The magnetization curve of a spin-(1, ½, ½) Heisenberg strip with three sites, one square and one pendant spin per cell

Each cell n ∈ ℤ has spins aₙ, bₙ and cₙ of lengths 1, ½ and ½ (ħ = 1), and

H = H₀ − h Sᶻ_total, with H₀ = Σₙ [aₙ·bₙ + aₙ·cₙ + cₙ·aₙ₊₂ + aₙ·aₙ₊₁].

Bound M, the ground state's Sᶻ per cell, for h ≥ 0.

Bounds on energies, M and h are rounded outwards (lower ones down, upper ones up). Widths come from the printed bounds.

Let e(h) be the ground-state energy per cell. At h = 4.5, the translates of

K = a₂·b₂ + a₂·c₂ + c₁·a₃ + a₂·a₃ − 2.5 aᶻ₂ − 2 aᶻ₃ − 4.5 bᶻ₂ − 2.25 cᶻ₁ − 2.25 cᶻ₂

add up to H. The lowest sectors of K begin at −5.789 for total Sᶻ = ½ (18 states), −7.072 for 3/2 (12), −7.3033 for 5/2 (5) and −6.5 for 7/2 (1). So e(4.5) ≥ −7.304.

Below, L ≤ e comes in the same way from clusters of up to eight spins, with the best added operator that cancels between translates. These are separate certificates, which are not printed, and L(4.5) = −7.087 improves on the bound from K. A matrix-product state with ⟨H₀⟩ ≤ ε and magnetization m (both rounded safely) gives e ≤ U = ε − hm, rounded up. Reversing all spins shows that M ≥ 0 for h > 0. A ground state at h is a trial state at h′, so (h′ − h)M ≤ U(h) − L(h′), and the best h′ on each side gives the last column. A cluster certificate proves M = 2 for h > 6.088.

h | ε | m | U | L | proved M
0 | −3.1151 | 0 | −3.1151 | −3.27 | within ±0.39
0.5 | −3.0465 | 0.2615 | −3.1772 | −3.312 | 0 to 0.64
1 | −2.8674 | 0.5042 | −3.3716 | −3.502 | 0.11 to 0.83
1.5 | −2.6418 | 0.6862 | −3.6711 | −3.808 | 0.35 to 1.00
2 | −2.3782 | 0.8373 | −4.0528 | −4.199 | 0.55 to 1.12
2.5 | −2.0689 | 0.9749 | −4.5061 | −4.666 | 0.69 to 1.26
3 | −1.7091 | 1.1058 | −5.0265 | −5.171 | 0.82 to 1.38
3.5 | −1.2937 | 1.2336 | −5.6113 | −5.761 | 0.94 to 1.48
4 | −0.8168 | 1.3608 | −6.26 | −6.422 | 1.08 to 1.61
4.5 | −0.2697 | 1.4895 | −6.9724 | −7.087 | 1.21 to 1.71
5 | 0.3496 | 1.6199 | −7.7499 | −7.865 | 1.32 to 1.79
5.5 | 1.0365 | 1.7507 | −8.5923 | −8.698 | 1.50 to 1.88
6 | 1.9777 | 1.9137 | −9.5045 | −9.53 | 1.63 to 1.991
6.5 | 2.5 | 2 | −10.5 | −10.5 | 2

The trial magnetization rises at every step of this grid until it saturates.

At h = 3, the rows 2 and 4.5 give (−4.199 + 5.0265)/1 ≤ M ≤ (−5.0265 + 7.087)/1.5. That interval depends on the cluster (a run of sites in the order a₁, b₁, c₁, a₂, …) as follows. The row c₁…a₃ beats the −7.304 of K on the same cluster, because K has only simple weights and no other added operator.

best of up to three clusters of each length, by the sum of both L | L(2) | L(4.5) | M(3) | width, as a part of saturation | time
c₁…a₃ | −4.613 | −7.302 | 0.41 to 1.52 | 56% | 0.1 s
c₁…b₃ | −4.597 | −7.294 | 0.42 to 1.52 | 55% | 0.2 s
a₁…a₃ | −4.288 | −7.095 | 0.73 to 1.38 | 33% | 1 s
first table (up to 8 spins) | −4.199 | −7.087 | 0.82 to 1.38 | 28% | 5 s

The rounded table can't prove an exactly flat plateau, but it limits how wide one can be. A state of magnetization M has ⟨H₀⟩ ≥ L + hM for every row of the first table. To be a ground state it must lie at or below every trial energy, which is possible only between the fields listed here for chosen values of M.

M | ⟨H₀⟩ ≥ | lowest h | highest h
0 | −3.27 | 0 | (−2.8674 + 3.27)/0.5042 ≤ 0.80
1 | −2.166 | (−2.166 + 2.6418)/(1 − 0.6862) ≥ 1.51 | (−1.2937 + 2.166)/(1.2336 − 1) ≤ 3.74